Raising a lower bound a few operators at a time: two empty orbitals and three lone pairs of molecular silicon dioxide with its O1–Si and Si–O3 bonds stretched to 2.95 Å

Molecular silicon dioxide (O₂Si, SMILES O=[Si]=O, with its heavy atoms numbered from the left), with its O1–Si and Si–O3 bonds stretched from 1.49 to 2.95 Å. It lies along z. We keep 6 electrons in 5 localized RHF/cc-pVDZ orbitals, and freeze the other 24. Filled in the mean field: 1 = pz(Si), 2 = px(O1), 3 = py(O1). Empty: 4 = pz(O1), 5 = pz(O3).

Let a_p and b_p remove an up and a down electron from orbital p, and E_pq = a_p†a_q + b_p†b_q. Then H = Σ h_pq E_pq + ½ Σ (pq|rs) (E_pq E_rs − δ_qr E_ps) is defined by these rounded integrals, with h_pq = h_qp and (pq|rs) = (qp|rs) = (rs|pq). Any others are set to zero. That can drop small repulsion integrals. With that and the rounding, this H is only a model of the active space. Energies are in millihartree.
h11 = −1503, h22 = −3116, h33 = −3116, h44 = −2989, h55 = −750, h14 = 493, h15 = −155, h45 = 61
(11|11) = 324, (11|22) = 220, (11|33) = 220, (11|44) = 245, (11|55) = 245, (22|22) = 789, (22|33) = 711, (22|44) = 678, (22|55) = 100, (33|33) = 789, (33|44) = 678, (33|55) = 100, (44|44) = 720, (44|55) = 112, (55|55) = 720
(12|12) = 3, (13|13) = 3, (14|14) = 53, (15|15) = 53, (23|23) = 39, (24|24) = 37, (34|34) = 37, (45|45) = 2
(11|14) = 28, (11|15) = 28, (11|45) = 9, (22|14) = −136, (22|15) = 32, (22|45) = −13, (33|14) = −136, (33|15) = 32, (33|45) = −13, (44|14) = −139, (44|15) = 36, (44|45) = −13, (55|14) = 36, (55|15) = −139, (55|45) = −13
(12|24) = −10, (13|34) = −10, (14|45) = 8, (15|45) = 8

E₀ is the lowest energy of this finite-basis H for 6 electrons with total spin 0. ⟨H⟩ is linear in the moments γ_pq = ⟨E_pq⟩ and Γ(pq|rs) = ⟨E_pq E_rs⟩ − δ_qr γ_ps, the spin-free one- and two-electron reduced density matrices (RDMs). As H is real, we can take the state to be real, with γ_pq = γ_qp and Γ(pq|rs) = Γ(rs|pq) = Γ(qp|sr). Minimizing ⟨H⟩ over all values of the moments that meet a chosen set of necessary conditions is a semidefinite program, and gives a lower bound (the variational 2-RDM method, or bootstrap).

Our operators are the excitations E_pq, the triplet excitations M_pq = √6 b_p†a_q, the singlet pairs S_pq = b_q a_p + b_p a_q, the triplet pairs T_pq = √6 a_q a_p, the hole pairs S† and T†, and c_p = √2 a_p and c†. The square roots only clear fractions. Averaging a state over all directions of its spin leaves γ and Γ unchanged, so we always do so, for trial states too. Then γ and Γ determine the averages of our operators' products. Normal ordering gives
⟨E_pq†E_rs⟩ = δ_pr γ_qs + Γ(qp|rs)
⟨M_pq†M_rs⟩ = 3δ_pr γ_qs − Γ(qp|rs) − 2Γ(qs|rp)
⟨S_pq†S_rs⟩ = Γ(pr|qs) + Γ(ps|qr)
⟨T_pq†T_rs⟩ = Γ(pr|qs) − Γ(ps|qr)
For holes, add 2δ_pq w_rs + 2δ_rs w_pq − δ_ps w_rq − δ_rq w_ps to each Γ(pq|rs), where w = δ − γ.

The N-representability conditions that we impose are:
- Sum rules, two for the number of electrons and one for the total spin: Σ γ_pp = 6, Σ_r Γ(pq|rr) = 5γ_pq and Σ_r Γ(pr|rq) = −γ_pq.
- Box bounds: 0 ≤ γ_pp ≤ 2, 0 ≤ Γ(pp|qq) ≤ 4, and any other γ is within ±1 and Γ within ±2.
- ⟨A†A⟩ ≥ 0 for each single operator A above.
- The square O†O has ⟨O†O⟩ ≥ 0 for every real combination O of the operators in a chosen basis, so that their moment matrix ⟨A†B⟩ is positive semidefinite. It has a block for each type of operator, and the constant 1 counts as type E. Complete blocks give the P (S, T), Q (S†, T†) and G (E, M) conditions.

This H is small enough to diagonalize, so we do that first. To make a trial state, we take the main kets of the exact lowest state, and optimize and round their amplitudes. This trial state, which we don't normalize, gives an upper bound. In its kets, pq creates the singlet pair a_p†b_q† + a_q†b_p†, and pp creates a_p†b_p†.
ψ = 50|11 22 33⟩ − 16|11 22 44⟩ − 16|11 33 44⟩ − 4|22 33 55⟩ − 3|22 33 44⟩ − 2|15 22 33⟩ + |11 22 45⟩ + |11 33 45⟩ + |22 44 55⟩ + |33 44 55⟩
Its energy is U ≈ −9083.506, and its correlation energy, counted from its first ket, is 30. The orbitals hold 1.98, 1.83, 1.83, 0.34 and 0.02 electrons. By the gap we mean U minus the lower bound, and by a gain or loss a rise or fall of the lower bound. We also solve with complete blocks beforehand, and use that bound and E₀ to judge our progress and decide when to stop.

We start with the operators that come nearest to annihilating ψ, those whose ⟨A†A⟩ in ψ is under 0.5 times its average over all states with this number and spin:
Block E: all but the constant, E11, E22, E33, E41, E42, E43, E51, E52 and E53
Block M: all but M41, M42, M43, M51, M52, M53 and M54
Block S: all but S11, S12, S13, S22, S23 and S33
Block S†: all but S44†, S45† and S55†
Block T: all but T12, T13, T14 and T23
Block T†: all but T25†, T35† and T45†
Block c: c4, c5
Block c†: c1†, c2†, c3†
The bound is then −9965.

At each step we look for single operators or small groups that would rule out the current minimizer, and shortlist them, mainly by cheap estimates that use ψ. We try each candidate by solving again, and keep the one that raises the bound most per operator. Those that we show or work through are picked afterwards: the winner, and a sample that favours large gains and violations. Choices are made before rounding, and ties or very near ties are broken arbitrarily. Gains, losses and computed bounds follow from the rounded gaps, so a very small gain or loss shows as zero. Moments, matrix entries, weights and other diagnostics are each rounded from unrounded values, so they can disagree in the last digits, or show as zero when small. Numbers are computed in floating point unless they are called proved. Proved bounds are rounded outwards, and the windows between them come from the printed numbers, as do percentages. By the minimizer we mean the optimal moments, taken near their analytic centre if they aren't unique.

The dual solution is a certificate: it writes ⟨H⟩ as the bound plus nonnegative terms, such as weighted squares. A term's slack is its value in ψ, so the slacks add up to the gap and show where the bound, or ψ, falls short. In a tight certificate, an operator's square can therefore have a large weight only if the operator nearly annihilates ψ. A certificate's split into squares isn't unique, so squares that we quote in different places can come from different splits.

Step 1. The gap is 881. We try 38 candidates, and show 9.
Terms with most slack, taking at most one from each block: the square of S55† with weight 71 has 283; the square of T45† with weight 28 has 137; 53(2 + Γ(14|14)) has 101.
(a) The minimizer has Γ(24|24) = −2 (−0.53 in ψ; coefficient 37 in ⟨H⟩, counting every term with this moment), γ44 = 1.60 (0.34 in ψ), Γ(22|22) = 0.35 (1.83 in ψ), γ22 = 1.17 and Γ(44|44) = 1.20. For O = S22† + S44†,
⟨O†O⟩ = [4 − 4γ22 + 2Γ(22|22)] + [4 − 4γ44 + 2Γ(44|44)] + 4Γ(24|24) = 0.02 + 0.00 − 8.00 = −7.98, against 1.5 in ψ.
Adding S44† gains 260.
(b) The minimizer has Γ(14|22) = 2 (0.00 in ψ; coefficient −272 in ⟨H⟩) and Γ(14|33) = 2 (0.00 in ψ; coefficient −272 in ⟨H⟩). For A = E41, B = E14, C = E22 and D = E33,
⟨A†A⟩ = γ11 + Γ(14|41) = 0.07
⟨A†B⟩ = Γ(14|14) = −2, ⟨B†B⟩ = γ44 + Γ(14|41) = 0.64
⟨A†C⟩ = Γ(14|22) = 2, ⟨B†C⟩ = Γ(14|22) = 2, ⟨C†C⟩ = γ22 + Γ(22|22) = 1.52
⟨A†D⟩ = Γ(14|33) = 2, ⟨B†D⟩ = Γ(14|33) = 2, ⟨C†D⟩ = Γ(22|33) = 0.69, ⟨D†D⟩ = γ33 + Γ(33|33) = 1.52
So O = A + 0.9B − 0.6C − 0.6D has ⟨O†O⟩ = −11, against 6.5 in ψ.
Adding E22, E33 and E41 gains 256, and separately they gain 10, 10 and 120.
Gains from other candidates: E22 → 10; E41 → 120; M41 → 107; M53 → 2; S11 → 193; S22 → 41; S45† → 8.
We keep S44†, which puts a singlet pair into pz(O1). The new certificate has S44† in the square of S44† + 0.58 S11† + 0.4 S22† + 0.4 S33† + …, with weight 23, and its cross terms with S44† supply all of the coefficient 53 of Γ(14|14) in ⟨H⟩.

If a square averages to −v at the minimizer, forcing it up to zero should raise the bound by about kv²/2, where k is its stiffness. A new operator often gains more than that, since it allows other squares too. One extra solve gives the stiffness of every square: 1/k = gᵀ(∇²Φ)⁻¹g, where g is the gradient of that average with respect to the independent moments, and Φ = −μ Σ log det is the interior-point solver's barrier, summed over the blocks and scalar inequalities, at the central path's point with μ = gap/200. These estimates can be a poor guide, so we leave them out at steps where box bounds account for much of the gap.

Step 2. The gap is 621. We try 31 candidates, and show 9.
Slack in each block or other part of the certificate, leaving out any that rounds to zero: box bounds 100, single operators 418, E 27, M 19, S 2, S† 53, T† 2.
Terms with most slack: the square of S55† with weight 72 has 283; the square of T45† with weight 27 has 135.
(a) The minimizer has Γ(14|55) = −0.42 (0.00 in ψ; coefficient 72 in ⟨H⟩) and Γ(11|45) = −0.43 (−0.04 in ψ; coefficient 18 in ⟨H⟩). For A = T15, B = T14 and C = T45,
⟨A†A⟩ = Γ(11|55) − Γ(15|51) = 0.17
⟨A†B⟩ = Γ(11|45) − Γ(14|51) = −0.70, ⟨B†B⟩ = Γ(11|44) − Γ(14|41) = 2.92
⟨A†C⟩ = Γ(14|55) − Γ(15|54) = −0.55, ⟨B†C⟩ = Γ(14|45) − Γ(15|44) = 0.33, ⟨C†C⟩ = Γ(44|55) − Γ(45|54) = 1.83
So O = A + 0.2B + 0.2C has ⟨O†O⟩ = −0.11, against 0.019 in ψ.
Adding T14 would give the enlarged matrix the lowest eigenvalue −0.11, whose eigenvector's square has stiffness 250, which suggests a gain of 2. It gains 6.
(b) The minimizer has Γ(15|33) = −1.96 (−0.12 in ψ; coefficient 64 in ⟨H⟩) and Γ(15|15) = −2 (−0.15 in ψ; coefficient 53 in ⟨H⟩). For A = E15, B = E51, C = E33 and D = E11,
⟨A†A⟩ = γ55 + Γ(15|51) = 0.99
⟨A†B⟩ = Γ(15|15) = −2, ⟨B†B⟩ = γ11 + Γ(15|51) = 0.99
⟨A†C⟩ = Γ(15|33) = −1.96, ⟨B†C⟩ = Γ(15|33) = −1.96, ⟨C†C⟩ = γ33 + Γ(33|33) = 1.54
⟨A†D⟩ = γ15 + Γ(11|15) = −2.01, ⟨B†D⟩ = Γ(11|15) = −1.01, ⟨C†D⟩ = Γ(11|33) = 1.47, ⟨D†D⟩ = γ11 + Γ(11|11) = 1.15
So O = A + 0.9B + 0.7C + 0.5D has ⟨O†O⟩ = −7.9, against 6.2 in ψ.
Adding E11, E33 and E51 would give eigenvalue −3.4 and stiffness 2.4, so we expect 14. They gain 377, and separately they gain 82, 25 and 56.
Gains from other candidates: E22 → 25; E22, E33 and E51 → 237; M51 → 62; M52 → 2; S11 → 110; S45† → 4; S55† → 112.
We keep E11, E33 and E51. To see why E33 and E11 go together, note that E33|11 22 33⟩ = E11|11 22 33⟩. So this ket of ψ is annihilated by E33 − E11. Its square averages to 0.37 in ψ, against 3.7 for E33 alone. The new certificate has E11 in the square of E55 + 0.57 E11 + 0.55 E14 − 0.53 E33 + …, with weight 182.

Step 3. The gap is 244.3. We try 18 candidates, and show 7.
Terms with most slack: 31Γ(22|22) has 56; the square of S22 with weight 15 has 56; the square of E15 + 0.87 E51 − 0.71 E55 + 0.42 E45 + … with weight 31 has 43.
The off-diagonal moments that lower the minimizer's energy most, relative to ψ, are Γ(14|22) = 0.82 (0.00 in ψ; coefficient −272 in ⟨H⟩), Γ(14|33) = 0.43 (0.00 in ψ; coefficient −272 in ⟨H⟩) and Γ(14|44) = 0.25 (0.00 in ψ; coefficient −278 in ⟨H⟩).
The minimizer has γ11 = 1.07 (1.98 in ψ) and Γ(34|43) = −1.18 (−0.18 in ψ; coefficient 37 in ⟨H⟩). For A = E31, B = E43 and C = E35,
⟨A†A⟩ = γ11 + Γ(13|31) = 0.08
⟨A†B⟩ = Γ(13|43) = 0.160, ⟨B†B⟩ = γ33 + Γ(34|43) = 0.20
⟨A†C⟩ = γ15 + Γ(13|35) = −0.23, ⟨B†C⟩ = Γ(34|35) = 0, ⟨C†C⟩ = γ55 + Γ(35|53) = 1.09
So O = A − 0.6B + 0.2C has ⟨O†O⟩ = −0.088, against 0.76 in ψ.
Adding E43 would give eigenvalue −0.10 and stiffness 10, so we expect 0.1. It gains 0.2.
Other candidates:
add | lowest eigenvector of the enlarged matrix | eigenvalue −v | eigenvector's square in ψ | k | kv²/2 | gain
1 | 0.6 E55 + 0.3 E14 + 0.3 E11 − 0.6 + … | −0.21 | 0.18 | 7300 | 161 | 181.4
E22 | 0.7 E22 − 0.6 E55 − 0.3 E14 − 0.2 E11 + … | −1.3 | 1.3 | 250 | 211 | 181.4
M41 | 0.7 M41 − 0.4 M33 − 0.3 M55 + 0.3 M11 + … | −0.66 | 2.3 | 13 | 2.8 | 3.1
S11 | 0.7 S55 + 0.7 S11 + 0.2 S45 − 0.07 S14 + … | −1.4 | 1.4 | 34 | 33 | 28.2
S55† | 0.7 S55† + 0.7 S11† + 0.1 S14† − 0.09 S15† + … | −1.4 | 1.6 | 10 | 10 | 34.6
T35† | T35† + 0.2 T13† + 0.2 T34† | −0.10 | 0.47 | 73 | 0.4 | 1.2
We keep the constant.

Step 4. The gap is 62.9. We try 15 candidates, and show 5.
(a) The minimizer has Γ(11|11) = 0.17 (1.98 in ψ). For A = S11†, B = S14† and C = S55†,
⟨A†A⟩ = 4 − 4γ11 + 2Γ(11|11) = 0.64
⟨A†B⟩ = −2γ14 + 2Γ(11|14) = −0.93, ⟨B†B⟩ = 2 − γ11 − γ44 + Γ(11|44) + Γ(14|41) = 1.40
⟨A†C⟩ = 2Γ(15|15) = −0.96, ⟨B†C⟩ = 2Γ(15|45) = −0.26, ⟨C†C⟩ = 4 − 4γ55 + 2Γ(55|55) = 1.82
So O = A + 0.6B + 0.5C has ⟨O†O⟩ = −0.63, against 0.73 in ψ.
Adding S55† would give eigenvalue −0.45 and stiffness 17, so we expect 1.7. It gains 15.1.
(b) The minimizer has Γ(44|55) = 0.70 (0.00 in ψ) and Γ(14|55) = −0.36 (0.00 in ψ; coefficient 72 in ⟨H⟩). For A = E55, B = E44, C = E41 and D = E14,
⟨A†A⟩ = γ55 + Γ(55|55) = 0.61
⟨A†B⟩ = Γ(44|55) = 0.70, ⟨B†B⟩ = γ44 + Γ(44|44) = 1.52
⟨A†C⟩ = Γ(14|55) = −0.36, ⟨B†C⟩ = γ14 + Γ(14|44) = 0.77, ⟨C†C⟩ = γ11 + Γ(14|41) = 1.56
⟨A†D⟩ = Γ(14|55) = −0.36, ⟨B†D⟩ = Γ(14|44) = 0.48, ⟨C†D⟩ = Γ(14|14) = −0.16, ⟨D†D⟩ = γ44 + Γ(14|41) = 1.73
So O = A − 0.7B + 0.6C + 0.4D has ⟨O†O⟩ = −0.50, against 0.90 in ψ.
Adding E41 would give eigenvalue −0.42 and stiffness 230, so we expect 20. It gains 32.0.
Gains from other candidates: M41 → 2.7; S11 → 19.7; S45† → 0.9.
We keep E41, which moves an electron from pz(Si) to pz(O1).

Step 5. The gap is 30.9. We try 11 candidates, and show 6.
Slack by part: E 26.3, M 0.1, S 2.0, S† 2.5.
(a) The minimizer has γ44 = 0.48 (0.34 in ψ). For A = T34† and B = T35†,
⟨A†A⟩ = 6 − 3γ33 − 3γ44 + Γ(33|44) − Γ(34|43) = 0.004
⟨A†B⟩ = −3γ45 + Γ(33|45) − Γ(34|53) = 0.091, ⟨B†B⟩ = 6 − 3γ33 − 3γ55 + Γ(33|55) − Γ(35|53) = 0.32
So O = A − 0.3B has ⟨O†O⟩ = −0.022, against 0.029 in ψ.
Adding T35† would give eigenvalue −0.022 and stiffness 55, so we expect less than 0.1. It gains 0.1.
(b) The minimizer has Γ(11|11) = 1.49 (1.98 in ψ), Γ(15|15) = −0.68 (−0.15 in ψ; coefficient 53 in ⟨H⟩), γ11 = 1.70, γ55 = 0.18 and Γ(55|55) = 0.02. For O = S11† + 0.4 S55†,
⟨O†O⟩ = [4 − 4γ11 + 2Γ(11|11)] + 0.16[4 − 4γ55 + 2Γ(55|55)] + 1.6Γ(15|15) = 0.18 + 0.53 − 1.09 = −0.38, against 0.43 in ψ.
Adding S55† would give eigenvalue −0.43 and stiffness 54, so we expect 5.0. It gains 14.5.
(c) The minimizer has Γ(11|55) = 0.11 and Γ(15|51) = 0.10. For O = M15 − 0.4 M51,
⟨O†O⟩ = [3γ55 − 2Γ(11|55) − Γ(15|51)] + 0.16[3γ11 − 2Γ(11|55) − Γ(15|51)] + 2.4Γ(15|15) = 0.22 + 0.76 − 1.63 = −0.65, against 0.62 in ψ.
Adding M51 would give eigenvalue −0.59 and stiffness 19, so we expect 3.3. It gains 4.0.
Gains from other candidates: M41 → 0.2; S11 → 17.0; T14 → 0.3.
We keep S11, which takes a singlet pair from pz(Si). Note that S55|22 33 55⟩ = S11|11 22 33⟩. These kets have amplitudes −4 and 50 in ψ, so they cancel in S55 + 0.08 S11. Its square averages to 0.00024 in ψ, against 0.024 for S55 alone. The new certificate has S11 in the square of S55 + 0.17 S11 + 0.17 S14 + 0.12 S15 + …, with weight 75, and its cross terms with S11 supply 51 of the coefficient 53 of Γ(15|15) in ⟨H⟩.

Step 6. The gap is 13.90. We try 16 candidates, and show 10.
Slack by part: E 7.9, M 0.1, S 3.6, S† 2.3.
Terms with most slack: the square of E55 + 0.78 E11 + 0.41 E14 − 1.48 + … with weight 322 has 6.7; the square of S55 + 0.94 S15 + 0.35 S14 + 0.28 S11 + … with weight 24 has 3.6.
(a) The minimizer has γ44 = 0.47 (0.34 in ψ). For A = T24† and B = T25†,
⟨A†A⟩ = 6 − 3γ22 − 3γ44 + Γ(22|44) − Γ(24|42) = 0.018
⟨A†B⟩ = −3γ45 + Γ(22|45) − Γ(24|52) = 0.118, ⟨B†B⟩ = 6 − 3γ22 − 3γ55 + Γ(22|55) − Γ(25|52) = 0.45
So O = A − 0.3B has ⟨O†O⟩ = −0.012, against 0.029 in ψ.
Adding T25† would give eigenvalue −0.012 and stiffness 34, so we expect less than 0.01. It gains 0.01.
(b) The minimizer has Γ(11|11) = 1.66 (1.98 in ψ) and Γ(11|14) = −0.15 (0.00 in ψ; coefficient 56 in ⟨H⟩). For A = S11†, B = S14†, C = S44† and D = S55†,
⟨A†A⟩ = 4 − 4γ11 + 2Γ(11|11) = 0.116
⟨A†B⟩ = −2γ14 + 2Γ(11|14) = −0.119, ⟨B†B⟩ = 2 − γ11 − γ44 + Γ(11|44) + Γ(14|41) = 0.20
⟨A†C⟩ = 2Γ(14|14) = −0.47, ⟨B†C⟩ = −2γ14 + 2Γ(14|44) = 0.23, ⟨C†C⟩ = 4 − 4γ44 + 2Γ(44|44) = 2.86
⟨A†D⟩ = 2Γ(15|15) = −0.46, ⟨B†D⟩ = 2Γ(15|45) = −0.02, ⟨C†D⟩ = 2Γ(45|45) = 0.04, ⟨D†D⟩ = 4 − 4γ55 + 2Γ(55|55) = 3.66
So O = A + 0.4B + 0.1C + 0.1D has ⟨O†O⟩ = −0.050, against 0.010 in ψ.
Adding S55† would give eigenvalue −0.051 and stiffness 400, so we expect 0.52. It gains 2.33.
(c) The minimizer has Γ(11|45) = −0.149 (−0.04 in ψ; coefficient 18 in ⟨H⟩), Γ(14|51) = 0.087 (0.02 in ψ; coefficient 0 in ⟨H⟩), Γ(11|44) = 0.69, Γ(11|55) = 0.049, Γ(14|41) = −0.21 and Γ(15|51) = 0.013. For O = T15 + 0.3 T14,
⟨O†O⟩ = [Γ(11|55) − Γ(15|51)] + 0.09[Γ(11|44) − Γ(14|41)] + 0.6[Γ(11|45) − Γ(14|51)] = 0.036 + 0.081 − 0.142 = −0.025, against 0.057 in ψ.
Adding T14 would give eigenvalue −0.024 and stiffness 130, so we expect 0.04. It gains 0.05.
Gains from other candidates: M41 → 0.09; M41 and M51 → 0.20; M42 → 0.00; M43 → 0.00; M51 → 0.09; S33 → 0.00; S45† → 0.15.
We keep S55†, which puts a singlet pair into pz(O3). Note that S11†|22 33 55⟩ = S55†|11 22 33⟩. These kets have amplitudes −4 and 50 in ψ, so they cancel in S11† + 0.08 S55†. Its square averages to 0.012 in ψ, against 0.035 for S11† alone. The new certificate has S55† in the square of S11† + 0.44 S14† + 0.14 S44† + 0.1 S55† + …, with weight 54, and its cross terms with S55† supply 22 of the coefficient 53 of Γ(15|15) in ⟨H⟩.

With 8 operators added, the bound is −9095.08 and the gap is 11.57. We stop here, because little is left to gain in this way.

To judge what completing one block would gain, we can add up kv²/2 over the negative eigenvectors that it would have at the last minimizer:
block | lowest eigenvalue | Σ kv²/2 | gain
E | 0 | 0 | 0.00
M | −0.064 | 0.06 | 0.28
S | −0.0086 | <0.01 | 0.02
S† | −0.027 | 0.02 | 0.26
T | 0.039 | 0 | 0.00
T† | −0.0036 | <0.01 | 0.00
Completing every block, which gives all of P, Q and G, would leave a gap of 10.82. Adding the T1 and T2 conditions as well, ⟨O†O + OO†⟩ ≥ 0 for every cubic O, would leave 1.281.

To see which of the first 5 choices still matter, we take each out of the final basis in turn:
operators | gain when added | loss if removed now
S44† | 260 | 150.8
E11, E33, E51 | 377 | 460
1 | 181.4 | 160.4
E41 | 32.0 | 31.3
S11 | 17.0 | 4.81

The sum-of-squares certificate for the conditions that we chose, rounded to rational numbers and verified in exact arithmetic, proves E₀ ≥ −9095.08. These are some of its main squares:
weight | operator | slack
337 | E55 + 0.76 E11 + 0.41 E14 − 1.44 + … | 6.7
141 | S55 − 0.58 S15 − 0.06 S45 + 0.05 S11 + … | 0.1
54 | S11† + 0.44 S14† + 0.14 S44† + 0.1 S55† + … | 1.3
42 | S15 + 0.2 S14 + 0.13 S45 + 0.12 S11 + … | 1.7
18 | S22† + 0.55 S33† + 0.51 S44† − 0.3 S14† + … | 0.2
12 | S33† + 0.33 S44† − 0.19 S14† + … | 0.05
Since S55 takes an electron from the nearly empty pz(O3), it nearly annihilates ψ, and its square averages to only 0.024 there.

With the trial state, we have proved −9095.08 ≤ E₀ ≤ −9083.50, a window of 11.58, or 39% of ψ's correlation energy. Our earlier diagonalization gave E₀ ≈ −9084.69, so the lower bound is off by 10.39 and the upper by 1.19.